Twelve impenetrable particles of unequal masses

Point particles of masses 4, 4, 6, 3, 4, 6, 6, 1, 1, 1, 2 and 6 keep that order in a hard box of length 1. H = −Σ(1/mᵢ)∂ᵢ², and ψ vanishes at every contact, so this is a billiard in a 12-simplex. Bound its ground energy E, in units of π².

Bounds are rounded outwards (lower ones down, upper ones up). Percentages come from the printed bounds.

Equal masses m are free fermions with E = 650/m, and adding mass lowers E, so 325/3 ≤ E ≤ 650.

Let s₀, …, s₁₂ be the gaps. Their product φ is positive, and its local energy Hφ/φ, whose minimum is a lower bound (Barta), is 1/(2s₀s₁) + 1/(2s₁s₂) + 1/(3s₂s₃) + 2/(3s₃s₄) + 1/(2s₄s₅) + 1/(3s₅s₆) + 1/(3s₆s₇) + 2/(s₇s₈) + 2/(s₈s₉) + 2/(s₉s₁₀) + 1/(s₁₀s₁₁) + 1/(3s₁₁s₁₂). Apply AM–GM with the weights (6, 4, 3, 5, 4, 4, 3, 8, 6, 7, 5, 5)/60. The resulting monomial is least at s = (6, 10, 7, 8, 9, 8, 7, 11, 14, 13, 12, 10, 5)/120, so π²E ≥ 8×60³/(5⁵·6¹²·7²¹·8²⁴·9⁹·10²⁵·11¹¹·12¹²·13¹³·14¹⁴·15⁵·16⁸·18⁶·24¹⁰·30⁵)^(1/60), or E ≥ 144.4.

Dropping the kinetic energy of every (k + 1)-th particle turns it into a wall that may stand anywhere. A block between walls costs e/length², and by Hölder the blocks together cost at least (Σ∛e)³. Unequal blocks are triangles and tetrahedra, certified by finite elements. Their e and all cube roots are rounded down.

k | frozen particles | blocks' masses and e | cost
1 | 1, 3, 5, 7, 9, 11 | (4) 1/4; (3) 1/3; (6) 1/6; (1) 1; (1) 1; (6) 1/6 | (0.629 + 0.693 + 0.550 + 1 + 1 + 0.550)³ ≥ 86.46
1 | 2, 4, 6, 8, 10, 12 | (4) 1/4; (6) 1/6; (4) 1/4; (6) 1/6; (1) 1; (2) 1/2 | (0.629 + 0.550 + 0.629 + 0.550 + 1 + 0.793)³ ≥ 71.52
2 | 1, 4, 7, 10 | (4, 6) 1.031; (4, 6) 1.031; (1, 1) 5; (2, 6) 1.555 | (1.010 + 1.010 + 1.709 + 1.158)³ ≥ 116.7
2 | 2, 5, 8, 11 | (4) 1/4; (6, 3) 1.214; (6, 6) 5/6; (1, 1) 5; (6) 1/6 | (0.629 + 1.066 + 0.941 + 1.709 + 0.550)³ ≥ 117.2
2 | 3, 6, 9, 12 | (4, 4) 5/4; (3, 4) 1.450; (6, 1) 2.475; (1, 2) 3.643 | (1.077 + 1.131 + 1.352 + 1.538)³ ≥ 132.4
3 | 1, 5, 9 | (4, 6, 3) 3.506; (6, 6, 1) 5.220; (1, 2, 6) 6.832 | (1.519 + 1.734 + 1.897)³ ≥ 136.5
3 | 2, 6, 10 | (4) 1/4; (6, 3, 4) 3.381; (6, 1, 1) 8.718; (2, 6) 1.555 | (0.629 + 1.500 + 2.058 + 1.158)³ ≥ 152.7
3 | 3, 7, 11 | (4, 4) 5/4; (3, 4, 6) 3.419; (1, 1, 1) 14; (6) 1/6 | (1.077 + 1.506 + 2.410 + 0.550)³ ≥ 170.3
3 | 4, 8, 12 | (4, 4, 6) 3.062; (4, 6, 6) 2.713; (1, 1, 2) 11.25 | (1.452 + 1.394 + 2.240)³ ≥ 131.5

Each particle moves in k of its k + 1 rows, so E ≥ 86.46 + 71.52 ≥ 157.9, E ≥ (116.7 + 117.2 + 132.4)/2 ≥ 183.1 and E ≥ (136.5 + 152.7 + 170.3 + 131.5)/3 ≥ 197.0. From above, try Πsᵃ, with a power a for each gap.

gap | adjacent Σ1/m | a | Σ(1/m)/(2a − 1) | mean s
s₀ | 1/4 | 1 | 1/4 | 3/52 = 0.058
s₁ | 1/4 + 1/4 = 1/2 | 5/4 | 1/3 | 3.5/52 = 0.067
s₂ | 1/4 + 1/6 = 5/12 | 5/4 | 5/18 | 3.5/52 = 0.067
s₃ | 1/6 + 1/3 = 1/2 | 5/4 | 1/3 | 3.5/52 = 0.067
s₄ | 1/3 + 1/4 = 7/12 | 3/2 | 7/24 | 4/52 = 0.077
s₅ | 1/4 + 1/6 = 5/12 | 5/4 | 5/18 | 3.5/52 = 0.067
s₆ | 1/6 + 1/6 = 1/3 | 5/4 | 2/9 | 3.5/52 = 0.067
s₇ | 1/6 + 1 = 7/6 | 7/4 | 7/15 | 4.5/52 = 0.087
s₈ | 1 + 1 = 2 | 9/4 | 4/7 | 5.5/52 = 0.106
s₉ | 1 + 1 = 2 | 9/4 | 4/7 | 5.5/52 = 0.106
s₁₀ | 1 + 1/2 = 3/2 | 2 | 1/2 | 5/52 = 0.096
s₁₁ | 1/2 + 1/6 = 2/3 | 3/2 | 1/3 | 4/52 = 0.077
s₁₂ | 1/6 | 1 | 1/6 | 3/52 = 0.058

With Σ(2a + 1) = 52 and the fourth column's sum, Dirichlet's integral gives π²E ≤ 51×50×(11581/2520)/4. A polynomial factor improves on it:

degree | terms | E ≤ | excess over 197.0 | time
0 | 1 | 296.9 | 51% | 7 ms
1 | 13 | 292.4 | 48% | 6 ms
2 | 91 | 271.0 | 38% | 20 ms
3 | 455 | 263.3 | 34% | 0.5 s

So 197.0 ≤ E ≤ 263.3, where the lower bound is that of k = 3. The last trial state has the mean gaps (0.055, 0.068, 0.065, 0.068, 0.073, 0.065, 0.062, 0.092, 0.112, 0.112, 0.101, 0.077, 0.050).